Building Bazley's bound for ¹A′, ³A′ and ³A″ in LiH₂³⁺ (isosceles triangle with apex angle 120°, R = 0.8 bohr)

Two electrons move in the continuum around fixed nuclei: Li and H(2) are each a distance R from H(1), at an angle of 120°, where R = 0.8. In atomic units Ĥ = h₁ + h₂ + 1/r₁₂, with h = −∇²/2 − 3/r_Li − 1/r_H(1) − 1/r_H(2). Energies omit the nuclear repulsion, 1/0.8 + 3/0.8 + 3/1.386 ≈ 7.165. The point group is Cs, with Li at (0.42, 0, 0), H(1) at (−0.33, −0.26, 0) and H(2) at (−0.94, 0.26, 0). In each of the sectors ¹A′ (totally symmetric), ³A′ and ³A″ (transforming like z), the levels are E₀ ≤ E₁ ≤ …, with each multiplet counted once. Which configurations carry the lower bound on E₀?

Bounds are rounded outwards (lower ones down, upper ones up). Gaps and percentages come from the printed numbers.

The states of h below −1 are counted by the eigenvalues above 1 of its Birman–Schwinger kernel. Expanding that in 1518 Sturmians, with a bound on the rest, shows that eigenvalue number 15 is at most 0.935, so there are only 14: 10×a′ + 4×a″. Gaussian orbitals |i⟩ approximate those, and 9×a′ + 4×a″ more, marked °, allow for correlation. Bounds on their residuals prove h ≥ Σ eᵢ|i⟩⟨i| − 1(1 − P), where P projects on all 27. These are the main ones used below, with their radius about the centre of charge, their mean inverse distance from each kind of centre (which shows where they sit) and their e:

orbital | √⟨r²⟩ | ⟨1/r_Li⟩ | ⟨1/r_H(1)⟩ | ⟨1/r_H(2)⟩ | e
1a′ | 0.659 | 2.95 | 1.39 | 0.79 | −6.544
2a′ | 1.08 | 1.15 | 1.48 | 1.43 | −3.500
3a′ | 1.35 | 0.93 | 0.96 | 0.77 | −2.571
1a″ | 1.38 | 0.93 | 0.86 | 0.69 | −2.489
4a′ | 1.9 | 0.87 | 0.67 | 0.50 | −2.147
5a′ | 2.0 | 0.69 | 0.69 | 0.80 | −1.590
6a′ | 2.5 | 0.53 | 0.57 | 0.57 | −1.436
2a″ | 2.2 | 0.55 | 0.55 | 0.57 | −1.405
4a″ | 3.1 | 0.46 | 0.44 | 0.38 | −1.196
10a′ | 3.7 | 0.43 | 0.36 | 0.30 | −1.070
11a′° | 2.4 | 0.67 | 0.80 | 0.73 | −0.757
5a″° | 2.5 | 0.85 | 0.58 | 0.47 | −0.505
16a′° | 2.0 | 1.73 | 1.08 | 0.68 | 0.036
8a″° | 1.1 | 1.76 | 1.15 | 0.80 | 1.310
19a′° | 1.0 | 3.15 | 1.43 | 1.47 | 2.482

Without repulsion a configuration has its bare energy, the sum of its e. A state with an electron outside P is only known to lie above −6.544 − 1 = −7.544, a ceiling on every bound from these orbitals. Bazley's projection restores part of the repulsion: by Cauchy–Schwarz, 1/r₁₂ is at least the operator that is (Q r₁₂ Q)⁻¹ on a set Q of configurations and 0 elsewhere, so that replacement lowers every level. A bound is set either by an eigenvalue of the matrix inside Q or by something left outside. Q starts from the lowest configuration. Each later step adds the lowest one outside if that holds the bound down, and otherwise the one that gains most at that step. The first few give a certificate: with their bare energies D on a diagonal and a rounded matrix M ≥ Q r₁₂ Q, completing squares in D + M⁻¹ − x leaves as many negative ones as there are eigenvalues below x. That is done with the exact M⁻¹ and shown rounded, without terms under 0.0005, and rounding M and x can leave it a little below the table's row for the same configurations. The conclusions use each table's last row, and not these short certificates.

¹A′ has 19·20/2 (a′⊗a′) + 8·9/2 (a″⊗a″) = 226 configurations. From above, 256 correlated Gaussians give −11.3689, which leaves 1.7191 to recover from bare (1a′)².

added to Q | its bare energy | bound set by | E₀ ≥ | recovered
(1a′)² | −6.544 − 6.544 = −13.088 | Q's matrix | −11.718 | 79.7%
1a′ 4a′ | −6.544 − 2.147 = −8.691 | Q's matrix | −11.687 | 81.5%
1a′ 16a′° | −6.544 + 0.036 = −6.508 | Q's matrix | −11.661 | 83.0%
1a′ 10a′ | −6.544 − 1.070 = −7.614 | Q's matrix | −11.636 | 84.5%
1a′ 2a′ | −6.544 − 3.500 = −10.044 | Q's matrix | −11.618 | 85.5%
1a′ 19a′° | −6.544 + 2.482 = −4.062 | Q's matrix | −11.606 | 86.2%
(2a′)² | −3.500 − 3.500 = −7.000 | Q's matrix | −11.599 | 86.6%
all 226 |  | Q's matrix | −11.482 | 93.4%

For the first three, with x = −11.664:

rows of M | rows of M⁻¹, to four decimals | diagonal of D + M⁻¹ − x
0.731  −0.181  −0.119 | 1.4377  0.1834  0.1491 | 0.0137
−0.181  1.684  −0.326 | 0.1834  0.6425  0.1494 | 3.6155
−0.119  −0.326  1.548 | 0.1491  0.1494  0.6889 | 5.8449

The quadratic form is about 5.845(v₃ + 0.026v₁ + 0.026v₂)² + 3.612(v₂ + 0.050v₁)² + 0.0009v₁². Outside Q nothing is below 1a′ 2a′ at −10.044, so E₀ ≥ −11.664, against the table's −11.661.

³A′ has 19·18/2 (a′⊗a′) + 8·7/2 (a″⊗a″) = 199 configurations. From above, 256 correlated Gaussians give −9.2199, which leaves 0.8241 to recover from bare 1a′ 2a′.

added to Q | its bare energy | bound set by | E₀ ≥ | recovered
1a′ 2a′ | −6.544 − 3.500 = −10.044 | Q's matrix | −9.310 | 89.1%
1a′ 5a′ | −6.544 − 1.590 = −8.134 | Q's matrix | −9.300 | 90.3%
2a′ 4a′ | −3.500 − 2.147 = −5.647 | Q's matrix | −9.292 | 91.3%
1a′ 11a′° | −6.544 − 0.757 = −7.301 | Q's matrix | −9.286 | 92.0%
1a′ 6a′ | −6.544 − 1.436 = −7.980 | Q's matrix | −9.281 | 92.6%
2a′ 16a′° | −3.500 + 0.036 = −3.464 | Q's matrix | −9.275 | 93.3%
1a′ 19a′° | −6.544 + 2.482 = −4.062 | Q's matrix | −9.270 | 93.9%
all 199 |  | Q's matrix | −9.233 | 98.4%

For the first three, with x = −9.293:

rows of M | rows of M⁻¹, to four decimals | diagonal of D + M⁻¹ − x
1.362  −0.230  −0.193 | 0.7573  0.0821  0.0650 | 0.0063
−0.230  2.092  0.037 | 0.0821  0.4871  −0.0010 | 1.6461
−0.193  0.037  2.202 | 0.0650  −0.0010  0.4598 | 4.1058

The quadratic form is about 4.106(v₃ + 0.016v₁)² + 1.646(v₂ + 0.050v₁)² + 0.0012v₁². Outside Q nothing is below 1a′ 3a′ at −9.115, so E₀ ≥ −9.293, against the table's −9.292.

³A″ has 19·8 (a′⊗a″) = 152 configurations. From above, 256 correlated Gaussians give −8.2611, which leaves 0.7719 to recover from bare 1a′ 1a″.

added to Q | its bare energy | bound set by | E₀ ≥ | recovered
1a′ 1a″ | −6.544 − 2.489 = −9.033 | Q's matrix | −8.345 | 89.1%
1a′ 4a″ | −6.544 − 1.196 = −7.740 | Q's matrix | −8.331 | 90.9%
1a′ 5a″° | −6.544 − 0.505 = −7.049 | Q's matrix | −8.322 | 92.1%
1a″ 4a′ | −2.489 − 2.147 = −4.636 | Q's matrix | −8.315 | 93.0%
1a′ 8a″° | −6.544 + 1.310 = −5.234 | Q's matrix | −8.310 | 93.7%
1a′ 2a″ | −6.544 − 1.405 = −7.949 | Q's matrix | −8.306 | 94.2%
1a″ 16a′° | −2.489 + 0.036 = −2.453 | Q's matrix | −8.304 | 94.4%
all 152 |  | Q's matrix | −8.274 | 98.3%

For the first three, with x = −8.323:

rows of M | rows of M⁻¹, to four decimals | diagonal of D + M⁻¹ − x
1.453  −0.363  −0.180 | 0.7278  0.1113  0.0948 | 0.0178
−0.363  2.944  −0.671 | 0.1113  0.3825  0.1275 | 0.9655
−0.180  −0.671  2.170 | 0.0948  0.1275  0.5081 | 1.7821

The quadratic form is about 1.782(v₃ + 0.053v₁ + 0.072v₂)² + 0.956(v₂ + 0.109v₁)² + 0.0013v₁². Outside Q nothing is below 1a′ 2a″ at −7.949, so E₀ ≥ −8.323, against the table's −8.322.

Taking out of the full Q every configuration with an orbital of one symmetry lowers the bounds by:

orbitals | ¹A′ | ³A′ | ³A″
a′ | 1.606 (to bare (1a′)²) | 0.811 (to bare 1a′ 2a′) | 0.759 (to bare 1a′ 1a″)
a″ | 0.024 | 0.004 | 0.759 (to bare 1a′ 1a″)

The full bounds took 17 s. In the vector that attains each (uncertified), the slack comes from the projected repulsion and from replacing h by e. Those two parts reach from the unrounded bound up to that vector's own true energy, and so need not add up to the gap to the Gaussians' upper bound. That gap is also given relative to the ionization energy (the ion's ground energy, from a separate trial function, less this level's upper bound: −6.541 + 11.368 = 4.827 for ¹A′, −6.541 + 9.219 = 2.678 for ³A′, −6.541 + 8.261 = 1.720 for ³A″).

sector | leading weights | true − projected repulsion | ⟨h₁ + h₂⟩ − bare | gap
¹A′ | (1a′)² 0.980, 1a′ 2a′ 0.0094, 1a′ 4a′ 0.0049 | 1.6305 − 1.5173 = 0.1132 | 0.0129 | 0.1131 (2.3%)
³A′ | 1a′ 2a′ 0.987, 1a′ 5a′ 0.0044, 1a′ 6a′ 0.0019 | 0.7900 − 0.7823 = 0.0077 | 0.0072 | 0.0131 (0.49%)
³A″ | 1a′ 1a″ 0.970, 1a′ 4a″ 0.018, 1a′ 2a″ 0.0055 | 0.7224 − 0.7144 = 0.0080 | 0.0070 | 0.0129 (0.75%)